A Landau-level droplet of ten bosons at L = 35 with V₀ and V₂ repulsion: bounds from smaller clusters

Ten bosons in the plane are restricted to one Landau level, with orbitals of angular momentum 0, 1, 2, … and total angular momentum L = 35, which leaves 8,070 states. A pair of relative angular momentum m (even) has the energy V_m = 1 at m = 0, 0.5 at m = 2 and 0 beyond. Bound the least interaction energy E.

Bounds are rounded outwards (lower ones down, upper ones up), the certificate's constant down, and the first term of each S(x) up. Gaps come from the printed numbers.

The energy is Σ V_m n_m, where n_m ≥ 0 is the mean number of pairs with that m, so conditions on the n_m bound it from below. The m of the 45 pairs sum to 10/2 times the part of L that isn't in the centre of mass, so Σ m n_m ≤ 10·35/2 = 175, a mean m ≤ 35/9. The optimum, on the convex hull of V_m, is n₀ = 1.25 and n₄ = 43.75, with V₀ = 1 and V₄ = 0, so E ≥ 1.25·1 + 43.75·0 → 1.25.

The guiding-centre structure factor at wave number √x is a mean square. Averaged over directions, that says S(x) = 5 exp(x/2) + Σ n_m L_m(x) ≥ 0, with Laguerre's L_m. With the first term rounded up, that optimum has S(0.8) ≈ 7.46 + 1.25·1.000 + 43.75·(−0.604) ≈ −17.7. Imposing it at 19 points up to x = 5 gives 9.72, at n₀ ≈ 9.72, n₄ ≈ 29.63 and n₁₀ ≈ 5.65 (rounded afterwards). The rounded certificate is V_m ≥ 0.522 − 0.0583 m + 0.478 L_m(0.8) for m = 0, 2, …, 34, so E ≥ 45·0.522 − 0.0583·175 − 0.478·7.46 ≥ 9.72.

Clusters give another bound. Let e_k(M) be the least energy of k particles with angular momentum M. Any k of the ten have the same energy per pair as the whole, and a mean internal M ≤ 35(k − 1)/9, so the lower convex hull of e_k over all M ≤ 35 bounds that energy. Only M near the mean are listed, but the hull also takes in the others, bounded by diagonalization or by the hull for k − 1.
k = 3, mean M ≤ 70/9: for M = 3 to 12, e₃ ≥ 1.875, 1.5, 1.125, 0.75, 0.7499, 0.7499, 0.2078, 0.2078, 0.2078, 0. The hull rests on M = 6 and 9, so E ≥ (45/3)·[(11/27)·0.75 + (16/27)·0.2078] ≥ 6.43.
k = 4, mean M ≤ 35/3: for M = 7 to 16, e₄ ≥ 2.5, 2, 1.9999, 1.5463, 1.4878, 1.1506, 1.1506, 0.9948, 0.9948, 0.5389. The hull rests on M = 10 and 12, so E ≥ (45/6)·[(1/6)·1.5463 + (5/6)·1.1506] ≥ 9.12.
k = 5, mean M ≤ 140/9: for M = 11 to 20, e₅ ≥ 3.6486, 3.5615, 2.8103, 2.7419, 2.4804, 2.2958, 2.1061, 1.8667, 1.8667, 1.5881. The hull rests on M = 13 and 18, so E ≥ (45/10)·[(22/45)·2.8103 + (23/45)·1.8667] ≥ 10.47.

From above, the best single configuration, in the orbitals 1³ 4⁶ 8¹ (exponents are occupations), has n₀, n₂, …, n₁₄ ≈ 12.78, 7.35, 13.25, 4.56, 5.52, 0.09, 1.45, 0 and, from all its unrounded n_m, E ≤ 16.46. Diagonalization gives 9.68, 6.72, 15.63, 6.87, 3.21, 1.60, 1.05, 0.22 and E ≤ 13.04.
bound | largest matrix | E ≥ | gap/13.04 | time
pairs | 1 | 1.25 | 90% | –
pairs and S(x) | 1 | 9.72 | 25% | 10 ms
k = 3 | 19 | 6.43 | 51% | 20 ms
k = 4 | 72 | 9.12 | 30% | 30 ms
k = 5 | 480 | 10.47 | 20% | 0.2 s

For L = 32 to 37, the best of these methods, rerun at each L (reaching k = 6, 5, 5, 5, 5 and 5, with clusters capped at 1,600 states), put E in [12.35, 14.03], [11.23, 13.81], [10.85, 13.36], [10.47, 13.04], [10.09, 12.62], [9.72, 12.48].